Vibrational levels v = 0 to 7 of ⁹Be¹¹⁸Sn

The ³Σ⁻ state of ⁹Be¹¹⁸Sn, not rotating and with electron spin ignored, is modelled in cm⁻¹ on the whole line by

H = −5.155 d²/dx² + V, V = 8720y² + 800y³ − 900y⁴ − 900y⁵, y = 1 − e⁻ˣ < 1.

Here x = 1.6(r − 2.386) for a bond length r in Å, and the reduced mass 8.3722 u gives the kinetic coefficient K = 5.155. V was fitted to CCSD(T)/def2-TZVPP energies from 2.04 to 2.98 Å (rms error 3 cm⁻¹ about its unrounded minimum) and made to keep a single well outside that range; the rounded numbers define H.

Enclose the eigenvalues E₀ < … < E₇. Could a single Morse curve have these 8 levels? All claims are about this model, not about experiment.

Bounds, including derived ones and any figure marked "at least", are rounded outwards (lower ones down, upper ones up). Unless stated otherwise, widths and differences come from the printed numbers.

A lower bound on E₇ from a trial function needs one on E₈ first. The Morse curve M = 7720y² lies under V, since V − M ≈ 1000y² + 800y³ − 900y⁴ − 900y⁵ is never negative for y ≤ 1 (Sturm's theorem). Its levels, 398.9817(v + ½) − 5.155(v + ½)², are lower bounds by the min–max principle: E₀ ≥ 198.2, E₁ ≥ 586.8, E₂ ≥ 965.2, E₃ ≥ 1333.2, E₄ ≥ 1691.0, E₅ ≥ 2038.4, E₆ ≥ 2375.5, E₇ ≥ 2702.3 and E₈ ≥ 3018.8.

As trial functions take φ_v = exp(−(40.3 − v)x − 40.5e⁻ˣ) L_v^(80.6 − 2v)(81e⁻ˣ), with L a Laguerre polynomial. They are the eigenfunctions of a Morse curve close to 8455.5(y + 0.00741)², and their mean energies ε and variances σ² are rational. Kato's inequalities, ε − σ²/(β − ε) ≤ E_v ≤ ε + σ²/(ε − α) for E_(v−1) ≤ α < ε < β ≤ E_(v+1), pass each level's best bound so far to its neighbour. Going down, the first step is 2872.516 − 344.9/(3018.8 − 2872.516) for E₇. Going up from E₀ ≤ 210.73, the first step is 623.840 + 267.4/413.11 for E₁.

v | ε | σ² | lower | upper
0 | 210.722 | 136.2 | 210.39 | 210.73
1 | 623.840 | 267.4 | 623.17 | 624.49
2 | 1026.271 | 266.6 | 1025.58 | 1026.94
3 | 1417.842 | 230.2 | 1417.23 | 1418.44
4 | 1798.392 | 206.8 | 1797.83 | 1798.94
5 | 2167.774 | 215.6 | 2167.17 | 2168.36
6 | 2525.855 | 261.3 | 2525.09 | 2526.59
7 | 2872.516 | 344.9 | 2870.15 | 2873.52

Lehmann's method uses all functions at once: if (H − λ)(H − 3018.8) is negative on a j-dimensional space, at least j levels lie between λ and 3018.8, and as at most 8 lie below that, E_(8−j) > λ. Take exp(−(33.3 + k)x − 40.5e⁻ˣ) for k = 0, …, N − 1, which span φ₀ to φ₇ at N = 8. With Ritz values from above, the widths for some of the levels, in parts per million of the fundamental (413.4 cm⁻¹), are as follows. The first row is the table above, and the others are taken before rounding. Only the first row's time includes optimizing the exponents.

functions | E₀ | E₁ | E₃ | E₅ | E₆ | E₇ | time
one each | 820 | 3200 | 2900 | 2900 | 3600 | 8200 | 700 ms
N = 8 | 0.0026 | 0.19 | 47 | 400 | 970 | 4700 | 10 ms
N = 12 | <0.001 | <0.001 | <0.001 | 0.048 | 0.33 | 390 | 10 ms
N = 16 | <0.001 | <0.001 | <0.001 | <0.001 | 0.0018 | 0.57 | 20 ms

Combining the same 8 functions divides the width by 320000 for E₀, and by 1.7 for E₇. For v = 2, 3 and 4, ε is provably below E_v (by up to 0.053), so the mean alone would have been a false upper bound. The best of these enclosures for ⁹Be¹¹⁸Sn, rounded outwards, are:

v | E_v | E_v − 2E_(v−1) + E_(v−2)
0 | [210.43102, 210.43103] | –
1 | [623.78354, 623.78355] | –
2 | [1026.31141, 1026.31142] | [−10.82467, −10.82463]
3 | [1417.89512, 1417.89513] | [−10.94418, −10.94414]
4 | [1798.41332, 1798.41333] | [−11.06553, −11.06549]
5 | [2167.74397, 2167.74398] | [−11.18757, −11.18753]
6 | [2525.76543, 2525.76544] | [−11.30921, −11.30917]
7 | [2872.35749, 2872.35774] | [−11.42942, −11.42914]

A Morse spectrum has equal second differences, so these levels are not one. Extrapolating it from the lowest three gives 21E₂ − 35E₁ + 15E₀ for v = 7. That lies in [2876.58066, 2876.58137], and is too high by at least 4.2 cm⁻¹.

Gaps and ratios use the printed bounds unless stated. Intermediate decimals and uncertified values are each rounded from full precision.